The low levels of Li₂H₅¹⁰⁺ as a piece of the square lattice

Nuclei 1–7, of charges 1, 3, 1, 1, 1, 3, 1, are fixed in the xy plane at (0,1), (1,0), (1,1), (2,1), (3,1), (3,2) and (4,1), in units of 0.6. An electron in ℝ³, at distances r₁, …, r₇ from them, has H = −½Δ − 1/r₁ − 3/r₂ − 1/r₃ − 1/r₄ − 1/r₅ − 3/r₆ − 1/r₇ in atomic units. Which levels lie below −6.125, and in what order?

Bounds are rounded outwards (lower ones down, upper ones up). Gaps come from the printed bounds.

The point group C₂h makes the sites within {1,7}, {2,6} and {3,5} equivalent. Its 4 symmetry sectors are named here by a function that belongs to each, about the centroid, (s) being the invariant one. The second level of (s) is called 2(s). One s orbital on each of the 7 sites spans 4×(s) and 3×(x), and the 21 p orbitals span 6×(s), 8×(x), 4×(z) and 3×(xz).

The table gives the distances Rᵢⱼ and, from their unrounded values, the potential of the other charges Zⱼ and ⟨H⟩ (rounded up) in each nucleus's own 1s orbital.
site | to 1 | to 2 | to 3 | to 4 | to 5 | to 6 | to 7 | Σ Zⱼ/Rᵢⱼ | 1s energy
1 | 0 | 0.849 | 0.6 | 1.2 | 1.8 | 1.90 | 2.4 | 8.59 | −6.76
2 | 0.849 | 0 | 0.6 | 0.849 | 1.34 | 1.70 | 1.90 | 7.06 | −11.3
3 | 0.6 | 0.6 | 0 | 0.6 | 1.2 | 1.34 | 1.8 | 12.0 | −7.87
4 | 1.2 | 0.849 | 0.6 | 0 | 0.6 | 0.849 | 1.2 | 12.1 | −8.23

By Birman–Schwinger, the levels below −(3.5)²/2 are as many as the eigenvalues above 3.5 of Σ ZᵢPᵢₙ/n, where Zᵢ is site i's charge and Pᵢₙ projects on its shell n of Sturmians (hydrogen orbitals with exponent 3.5) in the inner product of −½Δ + 6.125. Past shell N, replacing 1/n by 0 can only lower that count, and by 1/(N+1) only raise it. The larger count is finite once 11/(N+1) < 3.5, from N = 3 on. Interval arithmetic gives these numbers of levels in each sector, and of states in all:
N | (s) | (x) | (z) | others | states | time
2 | ≥1 | ≥1 | ≥0 | ≥0 | ≥2 | 8 ms
3 | 1–4 | 1–4 | 0–1 | 0–1 | 2–10 | 20 ms
4 | 1–3 | 2 | 1 | 0 | 4–6 | 30 ms
6 | 3 | 2 | 1 | 0 | 6 | 70 ms
So exactly 6 states, not counting spin, lie below −6.125.

Moving the exponent from 3.5 until a count changes encloses each level E.
level | N=4 (0.1 s) | N=8 (0.4 s) | N=11 (2.9 s) | functions | last gap/(−E)
1(s) | [−13.1, −11.2] | [−12.44, −12.24] | [−12.392, −12.314] | 1004 | 0.6%
2(s) | [−9.12, −5.93] | [−8.29, −7.95] | [−8.21, −8.08] | 1004 | 2%
3(s) | [−7.37, −5.10] | [−6.83, −6.66] | [−6.797, −6.747] | 1004 | 0.7%
1(x) | [−12.5, −9.5] | [−11.63, −11.30] | [−11.56, −11.42] | 998 | 1%
2(x) | [−8.32, −6.99] | [−7.93, −7.82] | [−7.909, −7.876] | 998 | 0.4%
1(z) | [−7.25, −6.52] | [−7.115, −7.087] | [−7.1102, −7.1040] | 770 | 0.09%
Of 11 pairs of levels in different sectors, these columns order 5, 11 and 11. N = 11 proves 1(s) < 1(x) < 2(s) < 2(x) < 1(z) < 3(s).

The first excitation, to 1(x), costs between 0.754 and 0.972.

With all lengths times 2, N = 11 gives 1(s) in [−8.32, −7.83], 1(x) in [−8.3, −7.8], 2(s) in [−6.17, −6.03], 2(x) in [−5.51, −5.37], 1(z) in [−4.640, −4.619] and 3(s) in [−4.984, −4.920]. So on the way 1(z) crosses 3(s).